A wire network of five cells at flux 3/10 per square

· 1 1 ·
· 2 3 4
5 5 · ·

Equal digits mark the unit squares of one cell, and thin wires follow the cells' outlines. With f = 3/10 flux quanta per square, bound the lowest eigenvalue λ of (−i d/ds − a)², where a is the vector potential along a wire and junctions are Kirchhoff. In a superconductor, λ sets the Little–Parks shift of Tc.

Bounds are rounded outwards (lower ones down, upper ones up). Percentages come from the printed bounds.

From the picture's lower left corner, the junctions are at A(1, 2), B(2, 2), C(3, 2), D(1, 1), E(2, 1), F(3, 1). A ring of length P whose flux is δ from an integer costs at least (2πδ/P)². Share out each wire's kinetic energy among rings:

cells enclosed | wires | P | flux | level | share | share×level ≥
1 | AB AC BC | 6 | 3/5 | 4π²/225 | 1/2 | 0.087
2 | AB AD BE DE | 4 | 3/10 | 9π²/400 | 1/3 | 0.074
3 | BC BE CF EF | 4 | 3/10 | 9π²/400 | 1/3 | 0.074
4 | CF CF′ | 4 | 3/10 | 9π²/400 | 1/3 | 0.074
5 | DE DE′ | 6 | 3/5 | 4π²/225 | 1/2 | 0.087
1, 2, 3, 4 | AC AD CF′ DE EF | 10 | 3/2 | π²/100 | 1/6 | 0.016
1, 2, 3, 5 | AC AD CF DE′ EF | 12 | 9/5 | π²/900 | 1/3 | 0.003
2, 3, 4, 5 | AB AD BC CF′ DE′ EF | 12 | 3/2 | π²/144 | 1/6 | 0.011

No wire's shares may exceed 1 in all, and each wire collects share×level from every ring through it. The phase θ is for later.

wire | cells beside it | ℓ | θ = 2πf∫x dy | share used | cost per probability
AB | 1, 2 | 1 | 0 | 1 | 0.087 + 0.074 + 0.011 = 0.172
AC | 1 | 4 | −6π/5 | 1 | 0.087 + 0.016 + 0.003 = 0.106
AD | 2 | 1 | −3π/5 | 1 | 0.074 + 0.016 + 0.003 + 0.011 = 0.104
BC | 1, 3 | 1 | 0 | 1 | 0.087 + 0.074 + 0.011 = 0.172
BE | 2, 3 | 1 | −6π/5 | 2/3 | 0.074 + 0.074 = 0.148
CF | 3, 4 | 1 | −9π/5 | 1 | 0.074 + 0.074 + 0.003 = 0.151
CF′ | 4 | 3 | −12π/5 | 2/3 | 0.074 + 0.016 + 0.011 = 0.101
DE | 2, 5 | 1 | 0 | 1 | 0.074 + 0.087 + 0.016 = 0.177
DE′ | 5 | 5 | 6π/5 | 1 | 0.087 + 0.003 + 0.011 = 0.101
EF | 3 | 1 | 0 | 1 | 0.074 + 0.016 + 0.003 + 0.011 = 0.104

The cheapest wire bounds the whole, so λ ≥ 0.101, set by CF′ and DE′. From above, London's trial state has constant modulus. If its phase winds (1, 0, 0, 0, 1) times around the cells, its loop currents 2πj obey Kirchhoff's equations, with lengths as resistances and winding − flux as the source:

6j₁ − j₂ − j₃ = 1 − 3/5
−j₁ + 4j₂ − j₃ − j₅ = −3/10
−j₁ − j₂ + 4j₃ − j₄ = −3/10
−j₃ + 4j₄ = −3/10
−j₂ + 6j₅ = 1 − 3/5

Thus j = (11, −26, −36, −33, 17)/320, and Σj×(right side) = 397/3200. Times 4π², over the total length 19, this gives λ ≤ 0.2578. The windings (1, 0, 0, 1, 1) give the next-lowest value, 0.3892.

Solving on each wire gives an exact count. The levels below k² number Σ⌊kℓ/π⌋ plus the negative pivots of the Hermitian matrix with diagonal Σ cot kℓ and off-diagonals −Σexp(iθ)/sin kℓ.

Here every kℓ is below π, so only the pivots count.

k | pivots, A to F | count
0.4548 | 3.84, 4.78, 3.08, 1.44, 1.62, 0.0080 | 0
0.4549 | 3.83, 4.78, 3.08, 1.44, 1.62, −0.0027 | 1

The count gives 0.206843 ≤ λ ≤ 0.206935. The rings reach 49% of that upper bound, and London's exceeds it by 25%.

The three methods at this and other fields:

flux f | rings' bound, best shares | λ | London's bound | windings
1/20 | 0.0120 | 0.0193 to 0.0194 | 0.0194 | (0, 0, 0, 0, 0)
1/10 | 0.0481 | 0.0761 to 0.0762 | 0.0776 | (0, 0, 0, 0, 0)
1/5 | 0.102 | 0.212 to 0.213 | 0.244 | (1, 0, 0, 0, 0)
3/10 | 0.108 | 0.206843 to 0.206935 | 0.258 | (1, 0, 0, 0, 1)
2/5 | 0.0539 | 0.171 to 0.172 | 0.292 | (1, 0, 1, 0, 1)
1/2 | 0.0818 | 0.161 to 0.162 | 0.302 | (1, 0, 1, 0, 1)